An electron and a repulsive charge in a hard sphere with a rhombic field

In atomic units and without spin, H = ½p² + 1/r + 0.3(x² − y²) in the continuum ball r < 3, with ψ = 0 at its wall. Enclose E, the lowest level with L_z ≡ 0 mod 2, odd parity in y and even parity in z. Levels are counted within that sector.

Bounds are rounded outwards (lower ones and floors down, upper ones up). Gaps come from the printed numbers.

Split off U = 0.3(x² − y²), which is at least −2.7 in the ball. The rest separates, and local energies bound its first levels:
level | orbital (m) | at least | with U = −2.7
1 | 3d (2) | 2.382 | −0.318
2 | 5g (2) | 4.197 | 1.497
3 | 5g (4) | 4.197 | 1.497
4 | 4d (2) | 5.267 | 2.567
5 | 7i (2) | 6.588 | 3.888
6 | 7i (4) | 6.588 | 3.888
7 | 7i (6) | 6.588 | 3.888
8 | 6g (2) | 8.189 | 5.489

Try f = r²(3 − r)Y(2, 2), where Y(ℓ, m) are normalized spherical harmonics with Condon–Shortley signs, taken real and going as sin mφ.
  (x² − y²)Y(2, 2) = r²[(2√21/21)Y(4, 4)], and ⟨r²⟩ = 252/55.
With ⟨½p²⟩ = 2 and ⟨1/r⟩ = 1/2, E ≤ 2 + 0.5 ≤ 2.500, and the variance is 1.891. Temple's bound E ≥ ⟨H⟩ − variance/(ρ − ⟨H⟩) needs a floor ρ under level 2 but above ⟨H⟩, and 1.497 is too low.

To raise it, replace U by sU − 2.7(1 − s), so that every level rises with s. A floor ρ for one level then stays valid at larger s. There, each negative root of (H − ρ)v = μ(H − ρ)²v in a basis gives a floor ρ + 1/μ for one of the levels below (Lehmann). With 168 polynomials, and each s chosen beforehand from their Ritz values:
s | floor used | new floors, from level 1 | seconds, given the matrices
0.5 | 5.489 for level 8 | 0.988, 2.727, 2.921, 3.922, 5.050, 5.224, 5.400 | 0.01
0.55 | 5.400 for level 7 | 1.113, 2.848, 3.060, 4.057, 5.165, 5.356 | 0.009
0.6 | 5.356 for level 6 | 1.238, 2.968, 3.199, 4.193, 5.280 | 0.008
0.95 | 5.280 for level 5 | 2.086, 3.804, 4.154, 5.143 | 0.009
1 | 5.143 for level 4 | 2.204, 3.922, 4.288 | 0.008
With ρ = 3.922 as the floor for level 2, the single function f gives about 2.5000 − 1.891/1.422, so E ≥ 1.1. Four orthogonal functions, each normalized, do better:
function | row of H | row of H² | coefficient
r²(3 − r)Y(2, 2) | 2.5000, 0.6031, 0.6386, 0 | 8.141, 9.887, 4.981, 1.904 | 30
r²(3 − r)(r − 21/10)Y(2, 2) | 0.6031, 5.9656, 0.3962, 0.4897 | 9.887, 55.827, 5.885, 10.228 | −6
r⁴(3 − r)Y(4, 4) | 0.6386, 0.3962, 4.7667, 1.8803 | 4.981, 5.885, 34.434, 55.251 | −4
r⁴(3 − r)(r − 33/14)Y(4, 4) | 0, 0.4897, 1.8803, 10.4495 | 1.904, 10.228, 55.251, 212.849 | 1
That mixture has ⟨H⟩ ≈ 2179.1971/953 ≈ 2.2867, ⟨H²⟩ ≈ 5177.681/953 ≈ 5.433 and variance 0.204, so 2.16 ≤ E ≤ 2.29.

Lehmann's lower bound is Temple's for the best mixture. Here it and Ritz's upper bound use polynomials in r, x, y and z that vanish at the wall, and Δ ≈ 1.72 is the distance to level 2.
degree | functions | Lehmann from 3.922 | Ritz | gap/Δ | seconds, given the matrices
3 | 1 | 1.1 | 2.6 | 0.87 | 0.003
4 | 2 | 2.14 | 2.40 | 0.15 | 0.004
5 | 5 | 2.167 | 2.251 | 0.049 | 0.003
6 | 8 | 2.200 | 2.215 | 0.0087 | 0.003
7 | 14 | 2.2013 | 2.2072 | 0.0034 | 0.003
9 | 30 | 2.20398 | 2.20417 | 1.1e-4 | 0.003
11 | 55 | 2.2040914 | 2.2040984 | 4.1e-6 | 0.005
13 | 91 | 2.204097499 | 2.204097562 | 3.7e-8 | 0.006
The first floor, 1.497, is below E itself.

The best function has ⟨x² − y²⟩ ≈ −1.19 (f has 0), and its largest weights are 0.90811 on Y(2, 2), 0.08847 on Y(4, 4), 0.00237 on Y(6, 6), 9.8e-4 on Y(4, 2) and 2.9e-5 on Y(6, 4) (uncertified).

Scaling the applied field:
factor | steps in s | level 2's floor before | after | lower | upper
0.1 | 1 | 3.927 | 4.177 | 2.38110 | 2.38111
0.3 | 1 | 3.387 | 4.130 | 2.36676 | 2.36677
0.7 | 2 | 2.307 | 4.019 | 2.29513 | 2.29514
1 | 5 | 1.497 | 3.922 | 2.20409 | 2.20410
1.3 | 4 | 0.687 | 3.818 | 2.08169 | 2.08171